Ising model on the square-octagon lattice, with J₁, J₂, J₃, W and h

The infinite square-octagon lattice consists of the integer points (x, y) with exactly one coordinate divisible by 3, with metric R² = x² + y². Each site has a spin σ = ±1, and H = Σ J σᵢσⱼ + Σ W σᵢσⱼσₖ − Σ h σᵢ, counting each pair once, with couplings labelled by symmetry class. W acts on every image of the triangle (1,0), (2,0), (0,1) (2 per site).

class | R² | example | pairs per site
1 | 1 | (1,0) to (2,0) | 1/2
2 | 2 | (1,0) to (0,1) | 1
3 | 4 | (−1,0) to (1,0) | 1/2

Bound the ground-state energy per site, E₀, for (J₁, J₂, J₃, W, h) = (5, −3, 2, 1, 6), (8, −3, 2, 4, 1) and (5, 3, −1, 1, 1).

With spatial averages M = ⟨σ⟩, C = ⟨σᵢσⱼ⟩ and T = ⟨σᵢσⱼσₖ⟩, the energy per site is E = (1/2)J₁C₁ + J₂C₂ + (1/2)J₃C₃ + 2WT − hM. An inequality that holds in every state of a small cluster can be averaged over all the cluster's symmetry images. That makes it a linear constraint on these moments in any configuration, periodic or not. Below, a, b, c, … are the values on a cluster's sites, in order, and brackets give the classes of their pairs. Each step adds a constraint that the last optimum violates, and minimizes E again. The steps were picked from a wider search, with the final certificate known.

For (5, −3, 2, 1, 6), E = −6M + (5/2)C₁ − 3C₂ + C₃ + 2T. Term by term, E ≥ −29/2 at the moments (M, C₁, C₂, C₃, T) = (1, −1, 1, −1, −1).
On the pair a (1,0), b (2,0) [in class 1], L₁ = ⟨(1−a)(1−b)⟩ = 1 − 2M + C₁ ≥ 0. It was −2 at the last optimum; now linear programming gives E ≥ −19/2 at (1, 1, 1, −1, −1).
On (−1,0), (1,0) [in class 3], L₂ = ⟨(1−a)(1−b)⟩ = 1 − 2M + C₃ ≥ 0. It was −2; now E ≥ −17/2 at (0, −1, 1, −1, −1).
On the right triangle a (−1,0), b (1,0), c (0,1) [ac, bc in class 2; ab in 3], ⟨(a+b−c)²⟩ = 3 − 4C₂ + 2C₃ ≥ 1, as the sum is odd, so L₃ = 1 − 2C₂ + C₃ ≥ 0. It was −2; now E ≥ −15/2 at (1, 1, 1, 1, −1).
On (1,0), (2,0), (0,1) [ac in class 2; abc in T], ⟨(1−a)(1−b)(1+c) + (1+a)(1−b)(1−c)⟩ = 2 − 2M − 2C₂ + 2T, so L₄ = 1 − M − C₂ + T ≥ 0. It was −2; now E ≥ −11/2 at (0, −1, 0, −1, −1).
On (1,0), (2,0), (0,1) [ab in class 1; abc in T], ⟨(1−a)(1−b)(1+c) + (1+a)(1+b)(1+c)⟩ = 2 + 2M + 2C₁ + 2T, so L₅ = 1 + M + C₁ + T ≥ 0. It was −1; now E ≥ −51/10 at (1/5, −3/5, 1/5, −3/5, −3/5).
On a (0,−1), b (1,0), c (2,0), d (0,1), add these lines, whose means follow the arrows:
  a + d − (b + c) → 0
  bc → C₁
  −(ab + bd) → −2C₂
  ad → C₃
  abc + bcd → 2T
Over 2⁴ states the least sum is −2, so L₆ = 2 + C₁ − 2C₂ + C₃ + 2T ≥ 0. It was −4/5; now E ≥ −29/6 at (1/3, −1/3, 1/3, −1/3, −1/3).
The certificate is E + 29/6 = (13/6)L₁ + (1/6)L₂ + (1/2)L₃ + (4/3)L₄ + (1/3)L₆, in which no term is negative. From above, a search of periodic cells suggests σ = −1 only where x − y ≡ 1, 5 mod 9 (12-site cell). Per cell 4 of 6, 4 of 12 and 4 of 6 pairs are antiparallel, which matches the optimum, so E₀ = −29/6.
Relative to the ordering energy (a uniformly random configuration’s energy minus this one’s), 29/6, the gap went 200%, 97%, 76%, 55%, 14%, 5.5%, 0, and dropping one constraint reopens it to 76% (L₁), 3.4% (L₂), 14% (L₃), 55% (L₄) or 5.5% (L₆). For general couplings the multipliers are (2J₁ − J₂ − J₃ − 4W + h)/6 on L₁, (2J₂ + 2J₃ + 2W + h − J₁)/6 on L₂, (−J₂ − 2W)/2 on L₃, (2W + h − J₁ − J₂ − J₃)/3 on L₄ and (J₁ + J₂ + J₃ + 4W − h)/6 on L₆. Varying h alone, the proof holds for 5 ≤ h ≤ 8. Below 5 the structure is beaten by σ = −1 only where x + y ≡ 0 mod 2 (8-site cell), with moments (0, −1, 1, 1, 0). Above 8 it is beaten by σ = +1 everywhere, with moments (1, 1, 1, 1, 1).

For (8, −3, 2, 4, 1), E = −M + 4C₁ − 3C₂ + C₃ + 8T. With L₁ to L₆, E ≥ −9 at (1/3, −1/3, −1/3, −1/3, −1).
On a (1,0), b (2,0), c (0,1), d (3,1), e (0,2), f (1,3), add:
  d + f − 2(b + e) → −2M
  2(ab + ce) → 4C₁
  −(bd + ef) − 2ac → −4C₂
  2be − 2df → 0, in a further class 5, with R² = 8
  3(abc + ace) + 2(abd + cef) → 10T
Over 2⁶ states the least sum is −8, so L₇ = 4 − M + 2C₁ − 2C₂ + 5T ≥ 0. It was −4/3; now E ≥ −15/2 at (0, 0, −1/2, −1, −1).
On a (0,−1), b (−2,0), c (−1,0), d (1,0), e (2,0), f (0,1), g (0,2), add:
  a − (b + e + g) → −2M
  bc + de + fg → 3C₁
  −(cf + df) → −2C₂
  af + cd → 2C₃
  abc + ade + bcf + cfg + def + dfg → 6T
Over 2⁷ states the least sum is −5, so L₈ = 5 − 2M + 3C₁ − 2C₂ + 2C₃ + 6T ≥ 0. It was −2; now E ≥ −61/9 at (1/9, −7/9, 1/3, 1/9, −1/3).
The certificate is E + 61/9 = (1/18)L₁ + (7/9)L₅ + (2/9)L₆ + (8/9)L₇ + (7/18)L₈. Take σ = −1 only at (−1,−3), (1,−3), (5,−3), (−3,−2), (3,−1), (−1,0), (1,0), (4,0), (0,1), (−3,2), (3,2), (−2,3), (2,3), (−3,4), (3,4), (0,5), with periods (9,0), (0,9) (36-site cell). Per cell 16 of 18, 12 of 36 and 8 of 18 pairs are antiparallel, which matches the optimum, so E₀ = −61/9.
Relative to the ordering energy, 61/9, the gap went 33%, 11%, 0, and dropping one constraint reopens it to 0.33% (L₁), 18% (L₅), 1.0% (L₆), 13% (L₇) or 11% (L₈). The simpler choice of σ = −1 only where 6x + y ≡ 0, 1, 3, 5, 10 mod 12 (16-site cell) has moments (1/8, −3/4, 1/4, 1/4, −3/8), so the certificate's nonzero terms are L₆ = 1/4 and L₈ = 1/4, and it lies (2/9)·(1/4) + (7/18)·(1/4) = 11/72 above the lower bound.

For (5, 3, −1, 1, 1), E = −M + (5/2)C₁ + 3C₂ − (1/2)C₃ + 2T. With L₁ to L₈, E ≥ −20/3 at (1/3, −1/3, −1, 1, −1).
On (1,0), (0,1) [in class 2], L₉ = ⟨(1−a)(1−b)⟩ = 1 − 2M + C₂ ≥ 0. It was −2/3; now E ≥ −6 at (0, −1, −1, 1, 0).
The certificate is E + 6 = (1/2)L₁ + 2L₅ + L₉ + 2(1 + C₂) + (1/2)(1 − C₃). Take σ = −1 only where 3x + y ≡ 0, 1, 5 mod 6 (8-site cell). Per cell 4 of 4, 8 of 8 and 0 of 4 pairs are antiparallel, which matches the optimum, so E₀ = −6.
Relative to the ordering energy, 6, the gap went 11%, 0, and dropping one constraint reopens it to 27% (L₅) or 11% (L₉). Dropping just L₁ costs nothing. As M = −(1/2)L₉ + (1/2)(1 + C₂), any configuration within ε of E₀ has −(1/2)ε ≤ M ≤ (1/4)ε.

The searches whose results were kept took 0.3 s.